A two-dimensional acceptor with heavy–light hole mixing

In effective atomic units H = ½p² + 0.25[(p_x² − p_y²)σ_x + 2p_xp_yσ_y] − 2σ_z − 1/r, with Pauli matrices σ for the two hole subbands. Enclose E, the lowest level with F_z = L_z + σ_z = 2, in the 2D continuum.

Bounds are rounded outwards (lower ones down, upper ones up), and each ε up to which W ≥ 0 is proved is rounded down. Gaps and percentages come from the printed numbers.

The bands' inverse masses are 0.5 and 1.5. At p = 0 the states σ_z = 1, −1 have energies −2 and 2, so the lowest edge is E₀ = −2. The kinetic energy is ½p·Gp for a 4×4 matrix G, whose symmetric choice has eigenvalues 0, 1 (×2) and 2. The momenta commute, so ½iε_abσ_z can be added to G_ab for free, which makes them 0.5 (×3) and 2.5.

The kinetic energy is at least 0.25p², and the sector's lowest Coulomb level has n = 3/2, so E ≥ −1/(2·0.5·1.5²) − 2 ≥ −2.4445. From above, the trial function r e^(−λr) with n, m, spin = 3/2, 1, ↑ has ⟨H⟩ = 0.5λ² − (2/3)λ − 2, and λ = 0.67 gives E ≤ −2.2222.

To prove E ≥ ε, show that H − ε has no negative eigenvalue. For a share t of the kinetic energy, write H − ε = [t(p² + λ²)/2 − 1/r] + W. The bracket is diagonal in the Sturmians, which are Coulomb functions with the common exponent λ and ⟨1/r⟩ = 1. Its entries are tλn − 1, with n = radial nodes + |m| + ½, so only the first few are negative. W is a sum of squares ‖Xψ‖². Projecting each Xψ on a few Sturmians can only lower it, and leaves a finite matrix (Bazley–Fox).

Take t = 0.49, λ = 1.15 and ε = −2.3241, so that W = ½p·(G − 0.49)p + diag(0.0000875, 4.0000875). Drop the last term, which is positive. Let c₁ to c₈ be ψ's coefficients on (n, m, spin) = (3/2, 1, ↑), (5/2, 1, ↑), (7/2, 1, ↑), (7/2, 3, ↓), (9/2, 1, ↑), (9/2, 3, ↓), (11/2, 1, ↑), (11/2, 3, ↓). The bracket is nonnegative on all others, and on these it gives
  −0.15475c₁² + 0.40875c₂² + 0.97225c₃² + 0.97225c₄² + 1.53575c₅² + 1.53575c₆² + 2.09925c₇² + 2.09925c₈².
Projected on n ≤ 9/2, the term in p·(G − t)p adds
  0.4274(c₁ + 0.5101c₂ − 0.1664c₃ − 1.489c₄ − 0.2762c₅ − 0.7235c₆ − 0.1503c₇ − 0.3216c₈)²
  + 0.5182(c₂ + 0.4741c₃ + 0.1200c₄ − 0.5415c₅ − 1.418c₆ − 0.2947c₇ − 0.6304c₈)²
  + 0.4915(c₃ + 0.2531c₄ + 0.01319c₅ + 0.004889c₆ − 0.6217c₇ − 1.330c₈)²
  + 0.03874(c₄ + 0.2907c₆ − 0.04364c₈)²
  + 0.01498(c₅ + (50√7/357)c₆ + (√6/3)c₇ + 0.7411c₈)²
  + 0.03503(c₆ + (1/2)c₈)²
  + 0.002875(c₇)²
  + 0.02554(c₈)².
The sum has the diagonal 0.273, 1.04, 1.59, 2.00, 1.74, 2.84, 2.36, 3.26. Eliminating c₈ down to c₁ gives the pivots 3.26, 2.27, 2.73, 1.65, 1.94, 1.33, 0.707, 0.045. With no negative pivots, E ≥ −2.3241.

Now every square is projected on n ≤ N + 1. The upper bound is Rayleigh–Ritz's on n ≤ N, with its own λ, and both are checked in interval arithmetic.
N | functions | λ | t | lower | upper | gap/binding | seconds, given λ
3/2 | 1 | 1.1 | 0.49 | −2.310 | −2.2220 | 0.38 | 0.09
5/2 | 2 | 1.2 | 0.33 | −2.246 | −2.2222 | 0.10 | 0.09
7/2 | 4 | 1.3 | 0.27 | −2.2345 | −2.2273 | 0.031 | 0.09
11/2 | 8 | 1.5 | 0.2 | −2.23055 | −2.22953 | 0.0044 | 0.09
15/2 | 12 | 1.5 | 0.2 | −2.23011 | −2.229891 | 9.5e-4 | 0.09
21/2 | 18 | 2 | 0.11 | −2.230012 | −2.229968 | 1.9e-4 | 0.1
29/2 | 26 | 2 | 0.11 | −2.2299851 | −2.2299787 | 2.8e-5 | 0.1
41/2 | 38 | 2.5 | 0.073 | −2.22998071 | −2.22997991 | 3.5e-6 | 0.1
57/2 | 54 | 3 | 0.051 | −2.22998017 | −2.22998006 | 4.8e-7 | 0.1
The binding energy obeys 0.22998006 ≤ E₀ − E ≤ 0.22998017, and relative gaps use its lower end. The earlier lower bounds fall short of the best upper one by 93% (heaviest mass) and 41% (the worked projection).

At N = 29/2 and λ = 2, a small t leaves more Sturmians with tλn < 1, and a large t makes W ≥ 0 fail sooner:
t | 1/(tλ) | W ≥ 0 is proved up to ε = | lower
0.01 | 50.0 | −2.0200 | none found
0.03 | 16.7 | −2.0600 | −2.2299865
0.06 | 8.33 | −2.1200 | −2.2299859
0.11 | 4.55 | −2.2200 | −2.2299851
0.22 | 2.27 | −2.4400 | −2.441

The best Ritz function's moments (uncertified), with the first trial's in brackets, are ⟨1/r⟩ ≈ 0.474 (0.447), ⟨r⟩ ≈ 2.86 (2.99), ⟨p²⟩ ≈ 0.510 (0.449) and ⟨σ_z⟩ ≈ 0.997 (1.00). The weights of abs(m) = 1 and 3 are 0.9983 and 0.0017.

Varying the coefficient of −σ_z:
coefficient of −σ_z | E₀ | binding at least | at most
0 | 0 | 0.29699 | 0.29700
1 | −1 | 0.23623 | 0.23624
2 | −2 | 0.22998 | 0.22999
4 | −4 | 0.22635 | 0.22636
8 | −8 | 0.22437 | 0.22438

The sector's lowest level of H + gσ_z is concave in g, and its slope is the mean ⟨σ_z⟩. So the chords between lower bounds at ±g and E ≤ −2.22998006 enclose that mean.
g | lower at g | lower at −g | mean ≥ | ≤
0.6 | −1.63280306 | −2.82835747 | 0.9952 | 0.9973
0.06 | −2.17019187 | −2.28977960 | 0.99646 | 0.99666
0.006 | −2.22400083 | −2.23595963 | 0.996538 | 0.996595